How much charge puts NH⁷⁺'s 5gγ level at −1.28?

An electron in ℝ³ has H = −½Δ − λ(7/r_A + 1/r_B) in atomic units, with A and B fixed 2.5 apart. 5gγ is the lowest level with axial angular momentum 4. We enclose the coupling λ at which its energy is −1.28.

Bounds are rounded outwards (lower ones down, upper ones up), and the denominator ⟨P·WP⟩ is rounded down. Gaps come from the printed bounds.

Put ξ = (r_A+r_B)/2.5, η = (r_B−r_A)/2.5 and ψ = (x+iy)⁴e^(−2ξ)P(ξ,η), with AB along z. Times 2r_Ar_B, the equation becomes LP = λWP, with W = 20ξ + 15η ≥ 5 and
LP = −(ξ²−1)(P_ξξ − 4P_ξ) − 10ξ(P_ξ − 2P) − (1−η²)(P_ηη − 4P) + 10ηP_η.
L is symmetric for the weight [(ξ²−1)(1−η²)]⁴e^(−4ξ), under which ξ and η are independent, with ⟨ξ⟩ = 23029/8564, ⟨ξ²⟩ = 132273/17128, ⟨η²⟩ = 1/11, ⟨η⁴⟩ = 3/143, ⟨η⁶⟩ = 1/143, ⟨η⁸⟩ = 7/2431 and ⟨η¹⁰⟩ = 63/46189.

λ is the lowest eigenvalue of this problem, and Temple's bound needs a floor ρ under the second. The values of 1/λ are the eigenvalues of the attraction relative to −½Δ + 1.28. For one charge Z they are (5/8)Z times 1/5 (once), 1/6, 1/7, …, from hydrogen's levels at m = 4. By Weyl's inequality, the sum's second is at most A's second plus B's first. So 1/λ₂ ≤ (35/8)(1/6) + (5/8)(1/5), and ρ = 48/41 will do. Adding the two top ones already gives λ ≥ 1.

L acts as
L(1) = 4 + 20ξ − 4η²,
L(η) = 14η + 20ξη − 4η³,
L(η²) = −2 + 26η² + 20ξη² − 4η⁴,
L(η³) = −6η + 40η³ + 20ξη³ − 4η⁵,
so P = 4 + 6η + 5η² + 2η³ has LP = 6 + 80ξ + 72η + 120ξη + 114η² + 100ξη² + 56η³ + 40ξη³ − 20η⁴ − 8η⁵ and WP = 80ξ + 60η + 120ξη + 90η² + 100ξη² + 75η³ + 40ξη³ + 30η⁴.
Then ⟨P·LP⟩/⟨P·WP⟩ ≈ 1416.37/1380.33, the mean, is between 1.0261 and 1.0262, so λ ≤ 1.0262. The residual f = LP − 1.03WP is
6 − 2.4ξ + 10.2η − 3.6ξη + 21.3η² − 3ξη² − 21.25η³ − 1.2ξη³ − 50.9η⁴ − 8η⁵.
Averaged over η, f² is about 51.68 − 39.95ξ + 8.627ξ², and its exact coefficients give ⟨f²⟩ ≤ 10.9. The variance is at most ⟨f²/W⟩/⟨P·WP⟩, and W ≥ 5 puts that under 10.9/(5×1380.33) ≤ 0.00158. Temple's bound, mean − variance/(ρ − mean), is λ ≥ 1.0261 − 0.00158/(48/41 − 1.0262) ≥ 1.015.

Goerisch's device recovers what W ≥ 5 wastes: for any polynomial w, ⟨f²/W⟩ ≤ 2⟨fw⟩ − ⟨Ww²⟩ + ⟨(f−Ww)²⟩/5. From 2.18 at w = 0, the best w of degrees (0,1) in ξ and η gives 1.38 (λ ≥ 1.0191), (1,2) gives 0.724 (λ ≥ 1.0224), (1,4) gives 0.240 (λ ≥ 1.0248), (2,6) gives 0.184 (λ ≥ 1.0251) and (4,8) gives 0.175 (λ ≥ 1.0252).

At w = 0, dropping any term but the 4 from 4 + 6η + 5η² + 2η³ leaves only λ ≤ 1.07 without 6η, [0.76, 1.04] without 5η² and [0.988, 1.027] without 2η³.

Lehmann's method maximizes Temple's bound over all P of given degrees in ξ and η, still with ρ = 48/41. The small w has the same degrees as P, and the large w, which the gap refers to, one more in ξ and two more in η. Each row raises whichever degree turns out to help more.
degrees | λ ≥ (small w) | λ ≥ (large w) | λ ≤ | gap/λ | time
(0,0) | 0.202 | 0.968 | 1.068 | 9.7% | 2 ms
(0,1) | 0.956 | 1.017 | 1.032 | 1.5% | 3 ms
(0,2) | 1.0132 | 1.0238 | 1.0265 | 0.26% | 4 ms
(0,3) | 1.02184 | 1.02517 | 1.02590 | 0.071% | 6 ms
(1,3) | 1.02495 | 1.02553 | 1.02574 | 0.020% | 20 ms
(1,4) | 1.025476 | 1.025653 | 1.025705 | 0.0051% | 30 ms
(2,4) | 1.025634 | 1.025685 | 1.025700 | 0.0015% | 60 ms
(2,5) | 1.0256751 | 1.0256925 | 1.0256982 | 0.00056% | 80 ms
(3,5) | 1.0256931 | 1.0256966 | 1.0256978 | 0.00012% | 0.2 s

By scaling, charges 7 and 1 at the distance 2.5λ have the energy (−1.28)/λ². By the virial theorem, distance times energy falls as they part, so NH⁷⁺ at 2.5 has 5gγ above (−1.28)/1.025696 ≥ −1.248.